A one-dimensional mixture of one Bose gas and three Fermi gases with contact repulsion

Spinless particles fill an infinite line, with ħ = 1, total density 1 and pair potentials λc δ(x − x′). We bound the ground-state energy per particle, E, at λ = 0.02, 0.2, 1 and 2.

Species | Density | Mass | c with A | c with B | c with C | c with D
A (boson) | 0.1 | 1 | 4 | 2 | 4 | 4
B (fermion) | 0.1 | 4 | 2 | – | 1 | 0
C (fermion) | 0.3 | 1 | 4 | 1 | – | 1
D (fermion) | 0.5 | 4 | 4 | 0 | 1 | –

Bounds on E and e(γ) are rounded outwards (lower ones down, upper ones up). Gaps come from the printed numbers.

A Lieb–Liniger gas of density n, inverse mass μ and coupling g has the energy density μn³e(γ)/2, with γ = g/(μn). Here e rises from γ at weak coupling to π²/3, and is enclosed from its integral equation, at the unrounded γ. The lowest state of any symmetry is bosonic, so this is a lower bound for any set of species that share μ and g. Split H into such pieces, where the μ's of those that hold a species add to at most its 1/mass, and the g's of those that hold a pair to at most its λc. The pieces' energies add to a lower bound. Like fermions never meet, so their coupling counts as ∞.

λ | Piece | n | μ | g | γ | e(γ) ≥ | Energy
0.02 | ABC | 0.5 | 0.011 | 0.02 | 3.64 | 1.5063 | 0.00104
0.02 | ACD | 0.9 | 0.0063 | 0.02 | 3.53 | 1.4816 | 0.00340
0.02 | AD | 0.6 | 0.0048 | 0.04 | 13.9 | 2.5264 | 0.00131
0.02 | B | 0.1 | 0.239 | ∞ | ∞ | 3.2898 | 0.00039
0.02 | C | 0.3 | 0.9827 | ∞ | ∞ | 3.2898 | 0.04364
0.02 | D | 0.5 | 0.2389 | ∞ | ∞ | 3.2898 | 0.04912
So E ≥ 0.0989. Unused coupling: AB 0.02, AC 0.04, AD 0.02.
0.2 | ABC | 0.5 | 0.11 | 0.2 | 3.64 | 1.506 | 0.0104
0.2 | ACD | 0.9 | 0.063 | 0.2 | 3.53 | 1.481 | 0.0340
0.2 | AD | 0.6 | 0.048 | 0.4 | 13.9 | 2.526 | 0.0131
0.2 | B | 0.1 | 0.14 | ∞ | ∞ | 3.289 | 0.0002
0.2 | C | 0.3 | 0.827 | ∞ | ∞ | 3.289 | 0.0367
0.2 | D | 0.5 | 0.139 | ∞ | ∞ | 3.289 | 0.0286
So E ≥ 0.123. Unused coupling: AB 0.2, AC 0.4, AD 0.2.
1 | ABC | 0.5 | 0.25 | 1 | 8.00 | 2.146 | 0.0335
1 | ACD | 0.9 | 0.25 | 1 | 4.44 | 1.671 | 0.1523
1 | AC | 0.4 | 0.5 | 2 | 10.0 | 2.310 | 0.0370
So E ≥ 0.222. Unused coupling: AB 1, AD 3.
2 | ABC | 0.5 | 0.25 | 2 | 16.0 | 2.608 | 0.0408
2 | ACD | 0.9 | 0.25 | 2 | 8.89 | 2.225 | 0.2028
2 | AC | 0.4 | 0.5 | 4 | 20.0 | 2.724 | 0.0436
So E ≥ 0.287. Unused coupling: AB 2, AD 6.

From above, a group of species shares one Lieb–Liniger wavefunction, with μ averaged over its particles and g over its pairs. Groups that overlap are independent, and add the mean field λc n n′ for each two of their species. Separate domains divide the line; n is then the density inside one, and its energy is weighted by its share.

λ | Group | Domain (share) | n | μ | g | γ | e(γ) ≤ | Energy
0.02 | A | 1 (1) | 0.1 | 1 | 0.08 | 0.800 | 0.53715 | 0.00027
0.02 | B | 1 (1) | 0.1 | 0.25 | ∞ | ∞ | 3.2899 | 0.00041
0.02 | C | 1 (1) | 0.3 | 1 | ∞ | ∞ | 3.2899 | 0.04441
0.02 | D | 1 (1) | 0.5 | 0.25 | ∞ | ∞ | 3.2899 | 0.05140
Mean field adds 0.01040, so E ≤ 0.1069.
0.2 | A | 1 (0.1) | 1 | 1 | 0.8 | 0.800 | 0.5372 | 0.0269
0.2 | B | 2 (0.9) | 1/9 | 0.25 | ∞ | ∞ | 3.290 | 0.0005
0.2 | C | 2 (0.9) | 1/3 | 1 | ∞ | ∞ | 3.290 | 0.0548
0.2 | D | 2 (0.9) | 5/9 | 0.25 | ∞ | ∞ | 3.290 | 0.0635
Mean field adds 0.0400, so E ≤ 0.186.
1 | A | 1 (0.14) | 5/7 | 1 | 4 | 5.60 | 1.863 | 0.0475
1 | B | 2 (0.86) | 5/43 | 0.25 | ∞ | ∞ | 3.290 | 0.0006
1 | C | 2 (0.86) | 15/43 | 1 | ∞ | ∞ | 3.290 | 0.0601
1 | D | 2 (0.86) | 25/43 | 0.25 | ∞ | ∞ | 3.290 | 0.0695
Mean field adds 0.2093, so E ≤ 0.387.
2 | A | 1 (0.12) | 5/6 | 1 | 8 | 9.60 | 2.282 | 0.0792
2 | B | 2 (0.45) | 2/9 | 0.25 | ∞ | ∞ | 3.290 | 0.0020
2 | D | 2 (0.45) | 10/9 | 0.25 | ∞ | ∞ | 3.290 | 0.2539
2 | C | 3 (0.43) | 30/43 | 1 | ∞ | ∞ | 3.290 | 0.2402
So E ≤ 0.576.

Method | λ = 0.02 | λ = 0.2 | λ = 1 | λ = 2
E ≥, pieces of one species (0.03 s per λ) | 0.0964 | 0.097 | 0.097 | 0.097
E ≥, pieces of up to two species (0.09 s) | 0.0980 | 0.114 | 0.179 | 0.219
E ≥, pieces of up to three species (0.1 s) | 0.0989 | 0.123 | 0.222 | 0.287
E ≥, pieces of up to four species (0.1 s) | 0.0989 | 0.123 | 0.222 | 0.287
E ≤, all independent | 0.1069 | 0.202 | 0.618 | 1.138
E ≤, one group | 0.9048 | 0.905 | 0.905 | 0.905
E ≤, all apart | 0.5529 | 0.629 | 0.713 | 0.740
E ≤, best grouping | 0.1069 | 0.186 | 0.387 | 0.576
best gap/upper bound | 7.5% | 34% | 43% | 50%